Effective mass along ∇y from the ground state's density, in a rectangular lattice with plane group pm

In the infinite continuum, H = −∇² + (∇²√ρ)/√ρ has ground state √ρ, where

ρ = 1 + 0.2 C₁ + 0.4 C₂ + 0.3 C₃
C₁ = cos x
C₂ = cos y
C₃ = cos x sin y

The coordinates are the phases of the reciprocal basis vectors, in which ∇² = ∂x² + 2∂y². For small k along ∇y the lowest band is φ|k|². Bound φ = m/m*, which is also a mean-field condensate's superfluid fraction at this density.

Bounds are rounded outwards (lower ones down, upper ones up). Percentages come from the printed numbers.

For periodic u, the state √ρ exp(iκ(y + u)) has energy κ²J, where J = ⟨ρ|∇(y + u)|²⟩ is a mean over the cell. The best u is exact to order κ², so φ = min J/2. Subdividing the cell proves 0.29 ≤ ρ ≤ 1.71, so φ ≥ 0.29. By Cauchy–Schwarz, any conserved current also gives a lower bound. A uniform one gives φ ≥ 1/⟨1/ρ⟩ ≥ 0.85, and straight streamlines (Leggett) the mean of each line's harmonic mean, φ ≥ 0.88. At fixed y, ρ averages to 1 + 0.4 cos y, so the best u(y) gives the harmonic mean of that, φ ≤ 0.92.

Any u has a residual r = ∇·ρ∇(y + u), and correcting it would lower J by exactly ⟨r (−∇·ρ∇)⁻¹ r⟩. Replacing ρ there by its extremes puts the minimum between J − R/0.29 and J − R/1.71, where R = ⟨r (−∇²)⁻¹ r⟩. These nine waves are needed, with −∇²f = tf:

wave | t | mean square
f₁ = sin y | 2 | 1/2
f₂ = cos x cos y | 3 | 1/4
f₃ = cos x | 1 | 1/2
f₄ = cos y | 2 | 1/2
f₅ = cos x sin y | 3 | 1/4
f₆ = cos 2x cos y | 6 | 1/4
f₇ = sin 2y | 8 | 1/2
f₈ = cos x cos 2y | 9 | 1/4
f₉ = cos 2x sin 2y | 12 | 1/4

∇y·∇C₁ = 0, ∇y·∇C₂ = −2 f₁ and ∇y·∇C₃ = 2 f₂. So u = 0 has r = −0.8 f₁ + 0.6 f₂ and R = 0.8²×(1/2)/2 + 0.6²×(1/4)/3 ≈ 0.1900, giving 0.67 ≤ φ ≤ 0.95, which gains nothing from below. Next vary u in f₁ and f₂.

−∇·(C₁∇f₁) = 2 f₅
−∇·(C₂∇f₁) = 2 f₇
−∇·(C₃∇f₁) = −2 f₈
−∇·(C₁∇f₂) = f₄ + 2 f₆
−∇·(C₂∇f₂) = (1/2) f₃ + (5/2) f₈
−∇·(C₃∇f₂) = f₇ + (3/2) f₉

With coefficients c₁ and c₂, J = 2 + 0.8 c₁ − 0.3 c₂ + c₁² + 0.75 c₂². Near its minimum, u = −0.4 f₁ + 0.2 f₂ has J ≈ 1.8100 and
r = −0.04 f₃ − 0.04 f₄ + 0.16 f₅ − 0.08 f₆ + 0.26 f₇ − 0.44 f₈ − 0.09 f₉.
Then R ≈ 0.0134 (its largest parts being 40% from f₈, 32% from f₇ and 16% from f₅), so 0.881 ≤ φ ≤ 0.902. The best u has the symmetry of ∇y·∇ρ, and all such waves up to a cutoff give:

symmetrized waves in u | J/2 ≤ | φ ≥ | φ ≤ | width/(1 − φ) | time
5 with t ≤ 3 | 0.904 | 0.885 | 0.901 | 16% | 1 ms
13 with t ≤ 9 | 0.8976 | 0.8956 | 0.8973 | 1.6% | 5 ms
30 with t ≤ 24 | 0.896889 | 0.896774 | 0.896870 | 0.093% | 1 ms
71 with t ≤ 57 | 0.8968435 | 0.8968412 | 0.8968431 | 0.0018% | 1 ms

So 1.1150222 ≤ m*/m ≤ 1.1150246. Second order in ρ − 1 gives 1 − 0.1900/2, which is provably too high, by about 7.9% of 1 − φ. Along ∇x, φ lies in [0.970, 0.971], so that direction is lighter.

Changing the modulation gives:

ρ | second order | certified φ
1 + 0.1 C₁ + 0.2 C₂ + 0.15 C₃ | 0.976 | [0.975, 0.976]
1 + 0.4 C₂ + 0.3 C₃ | 0.905 | [0.899, 0.900]
1 + 0.2 C₁ + 0.3 C₃ | 0.985 | [0.984, 0.985]
1 + 0.2 C₁ + 0.4 C₂ | 0.920 | [0.915, 0.916]